N-representability conditions beyond T1 and T2: 7 electrons in 7 orbitals of NF⁺ at 1.65 Å

NF⁺, with its nuclei 1.65 Å apart along z. We keep 7 electrons in 7 localized ROHF/cc-pVDZ orbitals of the doublet, and freeze the other 8. Filled in the mean field: 1 = s(N), 2 = σ(N–F), 3 = px(F). Half filled: 4 = px(N). Empty: 5 = py(N), 6 = σ*(N–F), 7 = outer sp(N). Outer orbitals lie beyond the valence shells.

H = Σ h_pq E_pq + ½ Σ (pq|rs)(E_pq E_rs − δ_qr E_ps), where E_pq = a_p†a_q + b_p†b_q, and a and b annihilate up and down electrons. Our bounds are for this finite model, defined by these rounded integrals, with h_pq = h_qp, (pq|rs) = (qp|rs) = (rs|pq) and all others zero. Repulsion integrals under 10 were replaced by their mean field. All energies are in millihartree.
h11 = −4342, h22 = −4411, h33 = −4018, h44 = −4029, h55 = −3959, h66 = −4020, h77 = −2227, h12 = −254, h16 = −164, h17 = 463, h27 = −140, h34 = −46, h67 = −205
(11|11) = 756, (11|22) = 493, (11|33) = 286, (11|44) = 722, (11|55) = 692, (11|66) = 504, (11|77) = 585, (22|22) = 664, (22|33) = 591, (22|44) = 521, (22|55) = 508, (22|66) = 641, (22|77) = 389, (33|33) = 918, (33|44) = 319, (33|55) = 319, (33|66) = 619, (33|77) = 250, (44|44) = 782, (44|55) = 672, (44|66) = 522, (44|77) = 555, (55|55) = 716, (55|66) = 508, (55|77) = 531, (66|66) = 658, (66|77) = 400, (77|77) = 511
(12|12) = 51, (14|14) = 142, (15|15) = 136, (16|16) = 65, (17|17) = 93, (23|23) = 27, (24|24) = 23, (25|25) = 21, (26|26) = 243, (27|27) = 15, (34|34) = 17, (36|36) = 28, (45|45) = 38, (46|46) = 25, (47|47) = 47, (56|56) = 24, (57|57) = 29, (67|67) = 21
(11|12) = −27, (11|16) = −45, (11|17) = −156, (11|26) = 189, (11|27) = 40, (11|34) = 46, (11|67) = 29, (22|12) = 50, (22|16) = 60, (22|17) = −71, (22|26) = −31, (22|27) = 25, (22|67) = 42, (33|12) = 20, (33|16) = 55, (33|17) = −15, (33|26) = −243, (33|34) = −81, (33|67) = 49, (44|12) = 16, (44|17) = −164, (44|26) = 180, (44|27) = 35, (44|34) = 50, (44|67) = 24, (55|12) = 14, (55|17) = −130, (55|26) = 164, (55|27) = 36, (55|34) = 38, (55|67) = 26, (66|12) = 27, (66|16) = 43, (66|17) = −80, (66|26) = −54, (66|27) = 16, (66|34) = −17, (66|67) = 45, (77|12) = −32, (77|16) = −47, (77|17) = −82, (77|26) = 128, (77|27) = 17, (77|34) = 32
(12|16) = 55, (12|26) = 13, (13|14) = 14, (14|23) = 10, (14|24) = 18, (14|46) = 20, (14|47) = −60, (15|25) = 16, (15|56) = 18, (16|17) = 11, (16|26) = −14, (17|26) = −57, (17|27) = −25, (17|34) = −14, (17|67) = −27, (23|36) = −24, (24|46) = 23, (25|56) = 21, (26|27) = 23, (26|34) = 53, (26|67) = −13, (27|67) = 13

We want a narrow window on the energy E of the lowest doublet. What should we reach for if even the three-index conditions T1 and T2 aren't enough? The variational 2-RDM (two-electron reduced density matrix) lower bound, or bootstrap, is a semidefinite program. Its unknowns are the one- and two-body moments (expectation values), and it minimizes ⟨H⟩ under conditions that the true state meets. The moments that it finds, the minimizer, need not be those of any state. They can be taken real, and averaged over spin rotations and the changes of orbitals' signs that leave H unchanged. For an open shell, averaging over rotations makes the program smaller but the bound weaker. We start with the sum rules ⟨N⟩ = 7, ⟨E_pq N⟩ = 7⟨E_pq⟩ and ⟨S²⟩ = ¾, and with ⟨O†O⟩ ≥ 0 for every O that removes two electrons (the P condition), adds two (Q) or moves one (G). Once we have added the three-index conditions, we set a target for the gap. At each step we try several further conditions, and keep the cheapest that meets the target, or else the cheapest that gains at least half as much as the best.

For orbital 1, say, n1 = E11, m1 = 2 − n1, q1 = n1 − 1, S1 is its spin, and z1 and s1 project on zero and single occupation. A configuration lists the number of electrons in each orbital. The upper bound comes from a trial state, here the lowest doublet eigenvector, at −19096.556. Its main configurations, with their weights rounded down, are 2220100 54.1%, 2211100 25.4%, 2111110 12.4%, 2020120 2.2%, 1211110 1.9%, 2120110 1.1%. Numbers are computed in floating point unless they are called proved. Proved bounds are rounded outwards. Unproved energies and gains can be off by 1 in their last digit, as we round them so that they add up. Working uses the printed numbers, an expectation value given without working uses the unrounded moments, and a 0 may be a small number rounded.

P, Q and G give −19131.839, which leaves a gap of 35.283. We show a few of the moments, rounded, in units of 10⁻³. We mostly pick ones that differ a lot from the trial state's, or that a test below depends on.
moment | meaning | trial state | minimizer
s5 | py(N) singly occupied | 1000 | 925
z1 | s(N) empty | 14 | 31
S1·S5 | spin correlation of s(N) and py(N) | 0 | 18
S3·S4 | spin correlation of px(F) and px(N) | −265 | −292
S3·S5 | spin correlation of px(F) and py(N) | −122 | −213
E62 | an electron from σ(N–F) to σ*(N–F) | −347 | −329
E62² | a pair from σ(N–F) to σ*(N–F) | −179 | −257
Against the trial state, the minimizer changes the terms of H that move no electrons by +46.94. Among the others, it saves most on moving an electron from σ(N–F) to σ*(N–F) (−23.95), then a pair from σ(N–F) to σ*(N–F) (−18.94), then an electron from s(N) to σ*(N–F) (−7.76).

Erdahl's T1 condition is ⟨O†O + OO†⟩ ≥ 0 for any sum O of products of three annihilators. The three-body terms cancel. T2 is like T1, but for products of a creator followed by two annihilators. The negative eigenvalues of the whole T1 matrix, over spin orbitals, add up to −694 in those units, with most weight on products of the orbitals 345 (12%), 256 (9%), 146 (9%) and 126 (6%). Those of T2 add up to −2449, led by 3†35 (7%), 3†34 (4%), 6†26 (4%) and 5†26 (3%).

To find the numbered tests, we scan thousands of simple inequalities at the minimizer, and pick a few that it breaks, favouring short ones with a large estimated gain. For contrast, we sometimes add one that it meets.

(1) The spin of px(F) can't pair fully with px(N) and py(N) at once. They have spin j ≤ 1, and its product with a spin ½ is at least −(j + 1)/2. So S3·(S4 + S5) ≥ −s3.
⟨s3 + S3·S4 + S3·S5⟩ = 438 + (−292) + (−213) = −67, which is impossible. The trial state gives 20.6.

(2) The spin of py(N) can couple to s(N) only while that holds one electron, and S1·S5 is −¾ in a singlet and ¼ in a triplet. So S1·S5 ≤ ¼ s1.
⟨¼ s1 − S1·S5⟩ = ¼(38) − 18 = −8.5, which is impossible. The trial state gives 6.8.

T2′ extends T2 by letting each of its two squares add its own single annihilators, on any of the same orbitals, to O.
Adding all of T1, which costs 6958, leaves 23.773. Adding all of T2′ as well, which costs 74781, leaves 6.796.

Step 1. Together they give −19103.352, which leaves a gap of 6.796. We set a target of 0.7. The unit is now 10⁻⁴.
moment | meaning | trial state | minimizer
m3 | holes in px(F) | 4120 | 4035
q5 | excess electrons in py(N) | 0 | −307
s5 | py(N) singly occupied | 10000 | 9674
S3·S5 | spin correlation of px(F) and py(N) | −1219 | −1314
E62² | a pair from σ(N–F) to σ*(N–F) | −1787 | −2325
Against the trial state, the minimizer changes the terms of H that move no electrons by −0.14. Among the others, it saves most on moving a pair from σ(N–F) to σ*(N–F) (−13.09).

(3) W = 8 S3·S4 + 5 S3·S5 vanishes unless px(F) has an unpaired electron. If only orbital 4 has one too, W ≥ −6, and if only 5 has, W ≥ −15/4. If both have, W is 13/4 in the quartet and −27/4 or ¼ in the doublets. So W ≥ −(27/4) s3.
⟨(27/4) s3 + 8 S3·S4 + 5 S3·S5⟩ = (27/4)(4000) + 8(−2580) + 5(−1314) = −210, which is impossible. The trial state gives 211.

(4) Let T = S3 + S7, the spin of px(F) and outer sp(N), and R = S − T. They must couple to spin ½, so T·S = ½(S² + T² − R²) is 0 if T² = 0, and otherwise has these ranges: T² = ¾, −¼ to ¾; T² = 2, −½ to 1. So T² + 3 T·S ≥ 0.
⟨T²⟩ = ⟨¾ s3 + ¾ s7 + 2 S3·S7⟩ = ¾(4000) + ¾(36) + 2(3) = 3033
⟨T·R⟩ = ⟨S1·S3 + S2·S3 + S3·S4 + S3·S5 + S3·S6 + S1·S7 + S2·S7 + S4·S7 + S5·S7 + S6·S7⟩ = −18 + (−133) + (−2580) + (−1314) + 116 + (−11) + 1 + (−15) + (−5) + (−2) = −3961
With T·S = T² + T·R, ⟨T² + 3 T·S⟩ = ⟨4 T² + 3 T·R⟩ = 4(3033) + 3(−3961) = 249, so it holds. The trial state gives 565.

We can ask that a few orbitals have a positive reduced density matrix, with only the electron numbers and spins that the other orbitals can complete. Its higher moments are new unknowns, shared with any other condition on those orbitals. Three-positivity is ⟨O†O⟩ ≥ 0 for every O with terms of degree one and three, with the three-body moments as new unknowns.
A condition's cost is its number of Lagrange multipliers: one for an equation or inequality, and r(r + 1)/2 for each spin block with r rows, which makes 3724 for P, Q and G. Its least eigenvalue is that of its matrix at the current minimizer, in the moments' units, with a row for each distinct product of operators. Its gain is the rise in the bound when we add it and solve again. A density matrix has a row for each allowed state. Higher moments are chosen to make the least eigenvalue as large as possible, even where kept conditions share them.
To search for good orbitals for a type and size of condition, we find its least eigenvalue on up to 20 sets, and try those where it is lowest. Other candidates may just take the orbitals of a numbered test.
condition | cost | least eigenvalue | gain
density matrix of {3,4,5} | 105 | −1.6 | 0.098
density matrix of {1,3,4,5} | 943 | −0.55 | 0.239
density matrix of {2,3,5,6} | 943 | −0.81 | 1.191
density matrix of {2,3,6,7} | 943 | −0.79 | 1.016
three-positivity on {2,3,4,6} | 5732 | −14 | 2.268
three-positivity on {1,3,4,5,7} | 21330 | −15 | 0.156
three-positivity on {2,3,4,6,7} | 21330 | −15 | 2.568
We keep three-positivity on {2,3,4,6}, and the gap falls to 4.528.

Step 2.
moment | meaning | trial state | minimizer
q5 | excess electrons in py(N) | 0 | −264
s5 | py(N) singly occupied | 10000 | 9712
S2·S5 | spin correlation of σ(N–F) and py(N) | 123 | 32
E21 | an electron from s(N) to σ(N–F) | 657 | 723
E62² | a pair from σ(N–F) to σ*(N–F) | −1787 | −2016

The Brillouin conditions are ⟨[H, E_pq]⟩ = 0, which holds in any eigenstate.
condition | cost | least eigenvalue | gain
Brillouin conditions | 21 | – | 0.208
density matrix of {3,4,5} | 105 | −1.1 | 0.083
density matrix of {1,3,4,5} | 943 | −0.50 | 0.166
density matrix of {2,3,4,6} | 943 | −0.28 | 1.028
density matrix of {3,4,5,7} | 943 | −0.28 | 0.084
three-positivity on {2,3,4,5} | 5732 | −8.9 | 0.099
three-positivity on {1,2,3,4,5} | 21330 | −9.2 | 0.142
three-positivity on {2,3,4,5,6} | 21330 | −17 | 0.463
three-positivity on {2,3,4,6,7} | 21330 | −1.2 | 0.300
The last addition has cut the gain of three-positivity on {2,3,4,6,7} from 2.568 to 0.300. We keep the density matrix of {2,3,4,6}, and the gap falls to 3.500.

Step 3.
moment | meaning | trial state | minimizer
q5 | excess electrons in py(N) | 0 | −241
s5 | py(N) singly occupied | 10000 | 9726
S2·S5 | spin correlation of σ(N–F) and py(N) | 123 | 30
E62² | a pair from σ(N–F) to σ*(N–F) | −1787 | −1895
E71E62 | electrons from s(N) to outer sp(N) and from σ(N–F) to σ*(N–F) | 433 | 549

condition | cost | least eigenvalue | gain
density matrix of {3,4,5} | 105 | −0.79 | 0.064
density matrix of {1,2,5,6} | 943 | −0.15 | 0.186
density matrix of {2,3,4,5} | 943 | −0.23 | 0.309
density matrix of {3,4,5,7} | 943 | −0.20 | 0.066
three-positivity on {2,3,4,5} | 5732 | −6.6 | 0.073
three-positivity on {1,2,3,4,5} | 21330 | −6.9 | 0.114
three-positivity on {1,3,4,5,7} | 21330 | −6.7 | 0.080
three-positivity on {2,3,4,5,6} | 21330 | −13 | 0.353
We keep the density matrix of {2,3,4,5}, and the gap falls to 3.191.

Step 4.
moment | meaning | trial state | minimizer
q5 | excess electrons in py(N) | 0 | −138
s5 | py(N) singly occupied | 10000 | 9818
S2·S5 | spin correlation of σ(N–F) and py(N) | 123 | 35
E21 | an electron from s(N) to σ(N–F) | 657 | 701
E62² | a pair from σ(N–F) to σ*(N–F) | −1787 | −1850
Against the trial state, the minimizer changes the terms of H that move no electrons by +1.81. Among the others, it saves most on moving a pair from σ(N–F) to σ*(N–F) (−1.53), then an electron from s(N) to σ(N–F) (−1.39), then two electrons from s(N) and σ(N–F) to σ*(N–F) and outer sp(N) (−1.30).

condition | cost | least eigenvalue | gain
density matrix of {1,2,7} | 105 | 0.02 | 0.000
density matrix of {1,2,3,6} | 943 | −0.13 | 0.450
density matrix of {1,2,4,6} | 943 | −0.03 | 0.223
density matrix of {1,2,5,6} | 943 | −0.14 | 0.180
three-positivity on {1,2,6,7} | 5732 | −0.34 | 0.027
three-positivity on {1,2,3,5,6} | 21330 | −1.8 | 0.244
three-positivity on {1,2,4,5,6} | 21330 | −4.9 | 0.197
three-positivity on {2,3,4,5,6} | 21330 | −0.74 | 0.083
We keep the density matrix of {1,2,3,6}, and the gap falls to 2.741.

We stop here, at our limit of four steps.

These four additions cost 8561, and fall short of the target. Leaving out each addition in turn would lose 0.000, 0.647, 0.386 and 0.450. With our additions but without T2′, the gap would be 11.837.

For the member of the multiplet with Sz = S, which S₊ annihilates, instead of the average over rotations, P, Q and G alone would cost 10675 and leave an energy gap of 23.172.

For the conditions that we kept, the Lagrange multipliers write H as a constant plus terms with nonnegative expectation values (a sum-of-squares certificate, too long to print). Rounding them and the trial state, checking in exact arithmetic and rounding the result outwards proves −19099.298 ≤ E ≤ −19096.556.
Evaluating the certificate in the trial state shows where the remaining gap is, rounded so as to add up: 0.017 in P, 0.011 in Q, 0.049 in G, 0.065 in all of T1, 1.619 in all of T2′, 0.609 in the density matrix of {2,3,4,6}, 0.141 in the density matrix of {2,3,4,5} and 0.230 in the density matrix of {1,2,3,6}. The other condition has under 0.001.